The Ising ferromagnet in a field on the stacked kagome lattice, from its Lee–Yang zeros

The infinite stacked kagome lattice has sites A, B and C in each cell (r₁,r₂,r₃). The bonds are A–A(0,0,1), A–B, A–B(−1,0,0), A–C, A–C(0,−1,0), B–B(0,0,1), B–C, B–C(1,−1,0), C–C(0,0,1) and their translates, where a bare letter means cell 0. Relative to all spins up, each bond of unlike spins has weight u = e^(−2βJ) = 3/4, and each down spin z = e^(−2βh) = 1/3. Bound p = lim (ln Z)/N per site.

Bounds are rounded outwards (lower ones down, upper ones up), and the table's gaps come from the printed numbers.

By Lee and Yang all zeros lie at z = e^(iθ), so p is the mean of g(x) = ½ ln(4/9 + (1/3)x) over x = 2 − 2cos θ in [0, 4], and g's derivatives alternate in sign. The cluster expansion p = Σ bₖzᵏ gives cₖ = ⟨cos kθ⟩ = −k bₖ, and then ⟨x⟩ = 2 − 2c₁, ⟨x²⟩ = 6 − 8c₁ + 2c₂, and so on.

A cell has three sites of coordination 6, nine bonds, two triangles and six four-rings. Expanding the density of down spins on Weitz's tree of self-avoiding walks gives:
b₁ = u⁶, so c₁ = −729/4096
b₂ = 3u¹⁰ − (7/2)u¹², so c₂ ≈ −0.1161
b₃ = (2/3)u¹² + 13u¹⁴ − 34u¹⁶ + (62/3)u¹⁸, so c₃ ≈ −0.08549
b₄ = 10u¹⁶ + 51u¹⁸ − (549/2)u²⁰ + 365u²² − (607/4)u²⁴, so c₄ ≈ −0.06431
b₅ = 5u¹⁸ + 90u²⁰ + 73u²² − 1898u²⁴ + 4437u²⁶ − 3964u²⁸ + (6286/5)u³⁰, so c₅ ≈ −0.04840
b₆ = (2/3)u¹⁸ + 96u²² + (1670/3)u²⁴ − 1459u²⁶ − (20701/2)u²⁸ + (131104/3)u³⁰ − 65116u³² + 43822u³⁴ − (33754/3)u³⁶, so c₆ ≈ −0.03458
The next cₖ are about −0.0222, −0.0119.

For k = 0, 1, …, the moments mₖ = ⟨xᵏ⟩ begin 1, 4825/2048, then about 7.19153, 24.1166, 84.6685, 305.380. The means of (4 − x)xᵏ begin 3367/2048, then about 2.23229, 4.64957, 11.7977, 33.2940. These means, and the rules and series below, use the unrounded cₖ.

A Gauss, Radau or Lobatto rule replaces the spectrum by a few weighted nodes with the same moments up to order K, fixing none, one or both ends of x's range as nodes. The others are the roots of a polynomial that is orthogonal under the weight which vanishes at those ends. The rule integrates a Hermite interpolant of g, whose remainder has one sign, so rules with a node at 0 give lower bounds and the others upper bounds.
K = 1: Lobatto gives 0.4110 g(0) + 0.5890 g(4) ≈ −0.167 + 0.169, so p ≥ 0.002.
   Gauss gives g(2.356), so p ≤ 0.104.
K = 2: Radau gives 0.22819 g(0) + 0.77181 g(3.0525) ≈ −0.093 + 0.147, so p ≥ 0.054.
   Radau gives 0.6222 g(1.358) + 0.3778 g(4) ≈ −0.034 + 0.109, so p ≤ 0.075.
K = 3: Lobatto gives 0.1430757 g(0) + 0.5590330 g(2.082868) + 0.2978913 g(4) ≈ −0.0580122 + 0.0363139 + 0.0856980, so p ≥ 0.0639.
   Gauss, from the roots of x² − 4.37149x + 3.10751, gives 0.43414 g(0.89347) + 0.5659 g(3.478) ≈ −0.06470 + 0.13365, so p ≤ 0.0690.
K = 4: Radau, from the roots of x² − 5.10652x + 5.35119, gives 0.095675 g(0) + 0.4304276 g(1.47254) + 0.4738976 g(3.63398) ≈ −0.038793 − 0.014397 + 0.119485, so p ≥ 0.0662.
   Radau, from the roots of x² − 3.38853x + 1.77284, gives 0.32385 g(0.64656) + 0.44358 g(2.7420) + 0.2326 g(4) ≈ −0.06729 + 0.06794 + 0.06691, so p ≤ 0.0676.

Gaps are relative to the last row's midpoint, p ≈ 0.0671.
K | p ≥ | p ≤ | gap/p
5 | 0.06687 | 0.06721 | 0.51%
6 | 0.067024 | 0.067117 | 0.14%
7 | 0.067065 | 0.067092 | 0.040%
8 | 0.0670774 | 0.0670848 | 0.011%
These rules and 8 exact moments took 2 s. The cluster expansion begins with about 0.059326 + 0.0064526 + 0.0010554 + 0.00019847 ≈ 0.06703. Over a range of z, K = 8 gives:
z | p ≥ | p ≤
1/10 | 0.018408 | 0.018409
1/4 | 0.048642 | 0.048644
1/3 | 0.067077 | 0.067085
1/2 | 0.10833 | 0.10858
3/4 | 0.1821 | 0.1883
9/10 | 0.225 | 0.251

The magnetization is M = ⟨(8/9)/(4/9 + (1/3)x)⟩. That function's derivatives have the opposite signs, so the K = 8 rules swap sides and give 0.84705 ≤ M ≤ 0.84719. Using only |cₖ| ≤ 1 beyond order 8 would leave a gap of 1.6×10⁻⁵ in p, 2.2 times the one in the row K = 8.